A sum of squares for a compass model in a field on two triangles that share a side

Each site has a spin ½ with Pauli matrices X, Y, Z, and a string is a product of these. Enclose the lowest eigenvalue E₀ of
  (a) H = −3X₁X₂ − 3Y₁Y₃ − 2Z₂Z₃ − 3Y₂Y₄ − 3X₃X₄ − Y₁ − Y₂ − Y₃ − Y₄
  (b) H = X₁X₂ + Z₁Z₃ + 4Y₂Y₃ + Z₂Z₄ + X₃X₄ − X₁ − X₂ − X₃ − X₄ − Z₁ − Z₂ − Z₃ − Z₄

Bounds are rounded outwards (lower ones down, upper ones up). Unless stated otherwise, percentages come from the rounded numbers as printed.

(a) Giving each term its own lowest eigenvalue, E₀ ≥ −18. The aim is to write the energy as a constant plus squares A†A, whose means cannot be negative. H is unchanged by the site permutation (1 4)(2 3). Average the ground state over the group that this generates, and write ≃ between operators that then have equal means. Then H ≃ −6X₁X₂ − 6Y₁Y₃ − 2Z₂Z₃ − 2Y₁ − 2Y₂. In A†A, two strings with real coefficients leave a cross term only if they commute, and a relative factor i reverses that. Take
  A₁ = 8X₁X₂ − 2X₃X₄ − Y₃ − 8iZ₁X₂
    A₁†A₁ = 133 − 32X₁X₂X₃X₄ − 16X₁X₂Y₃ − 128Y₁
  A₂ = 1 − 5Z₂Z₃ − iX₂Z₃ + 2iX₁Y₂Z₃ + iZ₂Y₃X₄ − 3iX₂Z₃Y₄
    A₂†A₂ = 41 − 10Z₂Z₃ − 10Y₂ − 20X₁X₂ − 10X₃X₄ − 30Y₂Y₄ + 2Y₂X₃X₄ + 6Y₄ + 4X₁X₂X₃X₄ ≃ 41 − 10Z₂Z₃ − 10Y₂ − 30X₁X₂ − 30Y₁Y₃ + 2X₁X₂Y₃ + 6Y₁ + 4X₁X₂X₃X₄
Let W = A₁†A₁ + 8A₂†A₂, and compare it with the energy term by term:
operator | coefficient in W | in 40H
X₁X₂ | 8·(−30) = −240 | −240
Y₁Y₃ | 8·(−30) = −240 | −240
Z₂Z₃ | 8·(−10) = −80 | −80
Y₁ | −128 + 8·6 = −80 | −80
Y₂ | 8·(−10) = −80 | −80
X₁X₂X₃X₄ | −32 + 8·4 = 0 | 0
X₁X₂Y₃ | −16 + 8·2 = 0 | 0
1 | 133 + 8·41 = 461 | 0
So 40H ≃ W − 461. As ⟨W⟩ ≥ 0, E₀ ≥ −11.525.

For an upper bound, start from the state with Y₁ = Y₂ = Y₃ = Y₄ = 1. With c = cos θ and s = sin θ, U = exp(iθG/2) has U†PU = cP + i·sPG if P anticommutes with G. Apply U in turn for
  G = X₃Z₄, c₁ = 12/13, s₁ = 5/13
  G = X₁Z₂, c₂ = 12/13, s₂ = 5/13
  G = X₂Z₃, c₃ = 40/41, s₃ = −9/41
Only products of the fixed strings have nonzero means in the starting state, so ⟨X₁X₂⟩ = s₂ = 5/13, ⟨Y₁Y₃⟩ = ⟨Y₂Y₄⟩ = c₁c₂c₃ = 5760/6929, ⟨Z₂Z₃⟩ = −c₂s₃ = 108/533, ⟨X₃X₄⟩ = s₁c₃ = 200/533, ⟨Y₁⟩ = c₂ = 12/13, ⟨Y₂⟩ = c₂c₃ = 480/533, ⟨Y₃⟩ = c₁c₃ = 480/533, ⟨Y₄⟩ = c₁ = 12/13. This gives ⟨H⟩ = −3·(5/13) − 3·(5760/6929) − 2·(108/533) − 3·(5760/6929) − 3·(200/533) − 12/13 − 480/533 − 480/533 − 12/13 ≤ −11.3198.

Hence −11.525 ≤ E₀ ≤ −11.3198, a gap of 1.8% of the trial energy's depth below the spectrum's mean (at 0). Numerically (uncertified) E₀ ≈ −11.3963, so the lower bound has 63% of the slack. Of the unrounded lower bound's slack in the ground state, in shares rounded to add up, the squares in turn hold 58%, 42%.

(b) Term by term, E₀ ≥ −16. Average as before. Then H ≃ 2X₁X₂ + 2Z₁Z₃ + 4Y₂Y₃ − 2X₁ − 2X₂ − 2Z₁ − 2Z₂. Take
  A₁ = 11 + 11Y₂Y₃ + 3Z₂Z₄ + 3X₃X₄ − 3X₃ − 3Z₂
    A₁² = 278 + 242Y₂Y₃ + 66Z₂Z₄ + 66X₃X₄ − 66X₃ − 66Z₂ − 18Z₂X₃Z₄ − 18Z₄ − 18X₄ − 18Z₂X₃X₄ + 18Z₂X₃ ≃ 278 + 242Y₂Y₃ + 66Z₁Z₃ + 66X₁X₂ − 66X₂ − 66Z₂ − 18Z₁X₂Z₃ − 18Z₁ − 18X₁ − 18X₁X₂Z₃ + 18Z₂X₃
  A₂ = 2X₁X₂ − 4Y₂Y₃ − 3X₁ − 9X₂ + iY₂X₃ − 9iZ₂Y₃ + 4iY₃X₄
    A₂†A₂ = 208 − 84X₂ − 36X₁ − 4X₁Z₂X₃ − 12X₁Y₂Y₃ − 8Z₃ + 54X₁X₂ + 18Z₂X₃ + 162Y₂Y₃ + 18X₂Z₃ − 72Z₂X₄ ≃ 208 − 84X₂ − 36X₁ − 4X₁Z₂X₃ − 12X₁Y₂Y₃ − 8Z₂ + 54X₁X₂ + 36Z₂X₃ + 162Y₂Y₃ − 72X₁Z₃
  A₃ = 5Z₂Z₄ − 3X₃X₄ + 4X₃ + 5X₄ − 5Z₂ − 4Z₄ + 5iY₄ − 3iZ₂Y₄ − iX₃Y₄ + iZ₂X₃Y₄
    A₃†A₃ = 152 + 12Z₂X₃Z₄ − 106Z₄ − 72Z₂ + 24Z₂X₄ − 94X₄ + 12Z₂X₃X₄ + 58X₃X₄ − 46X₃ + 8X₃Z₄ + 76Z₂Z₄ − 24Z₂X₃ ≃ 152 + 12Z₁X₂Z₃ − 106Z₁ − 72Z₂ + 24X₁Z₃ − 94X₁ + 12X₁X₂Z₃ + 58X₁X₂ − 46X₂ + 8Z₁X₂ + 76Z₁Z₃ − 24Z₂X₃
Let W = 2A₁² + A₂†A₂ + 3A₃†A₃:
operator | in W | in 180H
X₁X₂ | 2·66 + 54 + 3·58 = 360 | 360
Z₁Z₃ | 2·66 + 3·76 = 360 | 360
Y₂Y₃ | 2·242 + 162 = 646 | 720
X₁ | 2·(−18) − 36 + 3·(−94) = −354 | −360
X₂ | 2·(−66) − 84 + 3·(−46) = −354 | −360
Z₁ | 2·(−18) + 3·(−106) = −354 | −360
Z₂ | 2·(−66) − 8 + 3·(−72) = −356 | −360
Z₁X₂Z₃ | 2·(−18) + 3·12 = 0 | 0
X₁X₂Z₃ | 2·(−18) + 3·12 = 0 | 0
Z₂X₃ | 2·18 + 36 + 3·(−24) = 0 | 0
X₁Z₂X₃ | −4 | 0
X₁Y₂Y₃ | −12 | 0
X₁Z₃ | −72 + 3·24 = 0 | 0
Z₁X₂ | 3·8 = 24 | 0
1 | 2·278 + 208 + 3·152 = 1220 | 0
So 180H ≃ W − 1220 + 74Y₂Y₃ − 6X₁ − 6X₂ − 6Z₁ − 4Z₂ + 4X₁Z₂X₃ + 12X₁Y₂Y₃ − 24Z₁X₂. As ⟨W⟩ ≥ 0 and no string's mean exceeds 1 in size, E₀ ≥ (−1220 − 74 − 6 − 6 − 6 − 4 − 4 − 12 − 24)/180 = −113/15 ≥ −7.5334.

For an upper bound, take these blocks side by side (unnormalized, with Z = 1 on ↑):
  2|↑⟩ + |↓⟩ on site 1, with ⟨X₁⟩ = 4/5, ⟨Z₁⟩ = 3/5
  7|↑↑↑⟩ + 4|↑↑↓⟩ − 3|↑↓↑⟩ − 2|↑↓↓⟩ + 5|↓↑↑⟩ + |↓↑↓⟩ + 7|↓↓↑⟩ + 2|↓↓↓⟩ on sites 2, 3 and 4, with ⟨X₂⟩ = 28/157, ⟨Z₂⟩ = −1/157, ⟨X₃⟩ = 16/157, ⟨Z₃⟩ = 25/157, ⟨X₄⟩ = 106/157, ⟨Z₄⟩ = 107/157, ⟨Y₂Y₃⟩ = −148/157, ⟨Z₂Z₄⟩ = −31/157, ⟨X₃X₄⟩ = −18/157
A term's mean is the product of its parts' means in the blocks. This gives ⟨H⟩ = (4/5)·(28/157) + (3/5)·(25/157) + 4·(−148/157) − 31/157 − 18/157 − 4/5 − 28/157 − 16/157 − 106/157 − 3/5 + 1/157 − 25/157 − 107/157 = −5522/785 ≤ −7.0343.

Hence −7.5334 ≤ E₀ ≤ −7.0343, a gap of 7.1% of the trial energy's depth below the spectrum's mean (at 0). Numerically E₀ ≈ −7.0996, so the lower bound has 87% of the slack. The squares hold 15%, 14%, 15%, and the leftover terms 56%.